Three different atoms in a one-dimensional trap

Atoms A, B and C of masses 3, 2 and 4 move on a continuous line, each in a harmonic trap with ħ = ω = 1. Pairs repel by gδ(x − x′), with g(AB) = 5, g(AC) = 2 and g(BC) = 2. E is the third level of odd parity of the internal motion, without the centre of mass's ½.

Bounds are rounded outwards (lower ones down, upper ones up). Gaps come from the printed numbers.

In mass-scaled coordinates this is a plane oscillator, where a pair of reduced mass μ makes a δ line of strength γ = g√μ: 5√(6/5) = 5.4772 for AB, 2√(12/7) = 2.6186 for AC and 2√(4/3) = 2.3094 for BC. Each ordering fills a wedge of angle φ, with cos²φ = (6/5) × (12/7)/3² = 8/35 (61.439°) for BAC, cos²φ = (6/5) × (4/3)/2² = 2/5 (50.768°) for ABC and cos²φ = (12/7) × (4/3)/4² = 1/7 (67.792°) for ACB. Free levels are 2, 2, 4, 4, 4, 4, 6, 6, …, and hard cores on all three pairs give 1 + 180°/50.768° in ABC, so 4 ≤ E ≤ 4.546.

Weinstein weakens each line by letting it act on only n Hermite modes. With G their free resolvent, each negative eigenvalue of 1/γ + G(ε) is a level lifted above ε. One mode for each line lifts this level by less than 0.01.

Rayleigh–Ritz with polynomials in each wedge's polar coordinates gives upper bounds. Gaps are relative to the shift from 4, about 0.142.
n | trial functions | lower | upper | gap | time
1 | hard cores | 4.00 | 4.55 | 387% | 0.11 s
2 | 18 | 4.14 | 4.30 | 113% | 0.13 s
4 | 60 | 4.14149 | 4.14161 | 0.085% | 0.16 s
8 | 126 | 4.1415593 | 4.1415658 | 0.0046% | 0.22 s
16 | 270 | 4.14156490 | 4.14156574 | 0.00059% | 0.44 s
So 4.14156490 ≤ E ≤ 4.14156574. Eight modes give 4.054 without AB (whose trial ⟨V⟩ is 0.041), 4.139 without AC (whose trial ⟨V⟩ is 0.0001) and 4.003 without BC (whose trial ⟨V⟩ is 0.104).

The same methods enclose the other low levels of this symmetry.
level | free | bounds (lower at n = 8) | all cores hard
lowest | 2 | [3.007642, 3.007679] | 1 + 180°/67.792° ≈ 3.655 in ACB
second | 2 | [3.466225, 3.466301] | 1 + 180°/61.439° ≈ 3.930 in BAC
fourth | 4 | [4.91962, 4.91976] | 3 + 180°/67.792° ≈ 5.655 in ACB
fifth | 4 | [5.37457, 5.37489] | 3 + 180°/61.439° ≈ 5.930 in BAC
sixth | 4 | [5.531118, 5.531145] | 1 + 360°/67.792° ≈ 6.310 in ACB

Scaling all couplings:
g(AB), g(AC), g(BC) | lower at n = 16 | upper
0.5, 0.2, 0.2 | 4.0124376 | 4.0124377
2.5, 1, 1 | 4.0674286 | 4.0674289
10, 4, 4 | 4.2627147 | 4.2627165
50, 20, 20 | 4.4746723 | 4.4746735